A ground-state bootstrap for a spin-½ chain with XX, XZ, ZX, ZZ and X terms

Each site n ∈ ℤ has a spin ½, with Pauli matrices Xₙ, Yₙ, Zₙ, and

H = Σₙ [−XₙXₙ₊₁ − 0.5 (XₙZₙ₊₁ + ZₙXₙ₊₁) + 0.75 ZₙZₙ₊₁ − 2 Xₙ].

Without a trial state, bound ⟨XₙZₙ₊₁⟩ and the energy per site, e, in every translation-invariant ground state.

Bounds are rounded outwards (lower ones down, upper ones up). Widths and percentages come from the printed bounds.

A ground state is stationary and no local operator A can lower its energy, so ⟨[H, A]⟩ = 0 and ⟨A†[H, A]⟩ ≥ 0. Here

[H, Xₙ] = 2i(−0.5Xₙ₋₁Yₙ + 0.75Zₙ₋₁Yₙ − 0.5YₙXₙ₊₁ + 0.75YₙZₙ₊₁),
[H, Yₙ] = 2i(−2Zₙ + 0.5Xₙ₋₁Xₙ − Xₙ₋₁Zₙ − 0.75Zₙ₋₁Xₙ − 0.5Zₙ₋₁Zₙ + 0.5XₙXₙ₊₁ − 0.75XₙZₙ₊₁ − ZₙXₙ₊₁ − 0.5ZₙZₙ₊₁),
[H, Zₙ] = 2i(2Yₙ + Xₙ₋₁Yₙ + 0.5Zₙ₋₁Yₙ + YₙXₙ₊₁ + 0.5YₙZₙ₊₁).

A semidefinite program over locally translation-invariant density matrices on three spins gives only ⟨XₙZₙ₊₁⟩ ≥ −0.708. Each line adds one equation, or the real part of one inequality, rescaled and with its strings translated to the origin. It was picked for its gain and brevity, from up to 12 violated ones tried at that step. Its value at the previous optimum and the program's new bound follow.
- A = X₁ + 2iX₁Y₂ − 2X₁Z₂: ⟨6Z₁ + 28X₁X₂ + 28X₁Z₂ + 6Z₁X₂ − 27Z₁Z₂ − 8X₁Z₂X₃ − 4X₁Z₂Z₃ + 12Z₁Z₂X₃ + 6Z₁Z₂Z₃⟩ ≥ 32 (was −19.80), and now ⟨XₙZₙ₊₁⟩ ≥ −0.235.
- A = Z₁Y₂ + iZ₁Z₂: ⟨12X₁ − 4Z₁ + 3X₁Z₂ + 5Z₁X₂ − 3Z₁Z₂ − 4X₁X₂X₃ − 2Z₁X₂X₃⟩ ≥ 8 (was 0.33), and now ⟨XₙZₙ₊₁⟩ ≥ −0.047.
- A = Y₁: ⟨8Z₁ − 4X₁X₂ + 7X₁Z₂ + 7Z₁X₂ + 4Z₁Z₂⟩ = 0 (was −6.12), and now ⟨XₙZₙ₊₁⟩ ≥ 0.107.
- A = Y₁ + iZ₁: ⟨4Z₁ − 8X₁X₂ − 3X₁Z₂ − 3Z₁X₂ + 3Z₁Z₂⟩ ≤ −8 (was −7.10), and now ⟨XₙZₙ₊₁⟩ ≥ 0.145.

Starting afresh from ⟨XₙZₙ₊₁⟩ ≤ 0.708:
- A = Z₁X₂ + 2iZ₁Y₂ − 2Z₁Z₂: ⟨48X₁ + 4Z₁ + 4X₁X₂ − 11X₁Z₂ + 23Z₁X₂ − 11Z₁Z₂ − 16X₁X₂X₃ − 8X₁X₂Z₃ − 8Z₁X₂X₃ − 4Z₁X₂Z₃⟩ ≥ 32 (was −7.78), and now ⟨XₙZₙ₊₁⟩ ≤ 0.594.
- A = Y₁: ⟨8Z₁ − 4X₁X₂ + 7X₁Z₂ + 7Z₁X₂ + 4Z₁Z₂⟩ = 0 (was 10.89), and now ⟨XₙZₙ₊₁⟩ ≤ 0.301.
- A = X₁Y₂: ⟨2X₁ − 4Z₁ − 8X₁Z₂ + 2X₁X₂X₃ − 3X₁X₂Z₃ − 2X₁Y₂Y₃ − 4X₁Z₂X₃ − 2X₁Z₂Z₃ + 3Z₁Y₂Y₃⟩ = 0 (was −2.39), and now ⟨XₙZₙ₊₁⟩ ≤ 0.271.
- A = Y₁ + iZ₁: ⟨4Z₁ − 8X₁X₂ − 3X₁Z₂ − 3Z₁X₂ + 3Z₁Z₂⟩ ≤ −8 (was −5.35), and now ⟨XₙZₙ₊₁⟩ ≤ 0.262.

Starting afresh from e ≤ 1.936:
- A = Z₁Y₂ + iZ₁Z₂: ⟨12X₁ − 4Z₁ + 3X₁Z₂ + 5Z₁X₂ − 3Z₁Z₂ − 4X₁X₂X₃ − 2Z₁X₂X₃⟩ ≥ 8 (was −15.81), and now e ≤ −0.204.
- A = Y₁ + iZ₁: ⟨4Z₁ − 8X₁X₂ − 3X₁Z₂ − 3Z₁X₂ + 3Z₁Z₂⟩ ≤ −8 (was 2.40), and now e ≤ −2.108.
- A = Y₁Z₂: ⟨3X₁ + 2Z₁ − 8Y₁Y₂ + 8Z₁Z₂ − 2X₁X₂Z₃ + 4X₁Z₂Z₃ − 4Y₁Y₂X₃ − 2Y₁Y₂Z₃ + 3Z₁X₂Z₃ + 2Z₁Z₂Z₃⟩ = 0 (was −6.57), and now e ≤ −2.575.

The state may be averaged over complex conjugation and over the Pauli strings that commute with H, which settles many equations. With the remaining ones that fit the window (for single strings A within it), and the inequalities of all A on k adjacent spins, the bounds are as follows. Widths are those of e, relative to the estimate |e| ≈ 3.14925 from the trial state below.

spins | k | equations | ⟨XₙZₙ₊₁⟩ | e | width / |e| | time
3 | 2 | 5 | 0.190 to 0.205 | −3.158 to −3.094 | 2.0% | 0.09 s
4 | 3 | 22 | 0.1985 to 0.2001 | −3.1506 to −3.1487 | 0.060% | 0.8 s
5 | 3 | 92 | 0.19875 to 0.19907 | −3.14935 to −3.14904 | 0.0098% | 1 s
6 | 3 | 376 | 0.19894 to 0.19902 | −3.14930 to −3.14922 | 0.0025% | 29 s

A matrix-product state of bond dimension 8 has ⟨XₙZₙ₊₁⟩ = 0.1990 and proves e ≤ −3.14925. On five spins:

conditions | ⟨XₙZₙ₊₁⟩
equations only | −0.554 to 0.361
equations, k = 1 | 0.181 to 0.238
equations, k = 2 | 0.1950 to 0.1992
equations, k = 3 | 0.19875 to 0.19907
e ≤ −3.14925 only | 0.191 to 0.207
equations, k = 3, e ≤ −3.14925 | 0.19895 to 0.19907

The interval from commutators, of width 0.00032, is 50 times narrower than the one from the trial energy, of width 0.016. Without a trial state, the best bounds are 0.19894 ≤ ⟨XₙZₙ₊₁⟩ ≤ 0.19902 and −3.14930 ≤ e ≤ −3.14922. They come from the first table's row for six spins. The programs' certificates are not printed.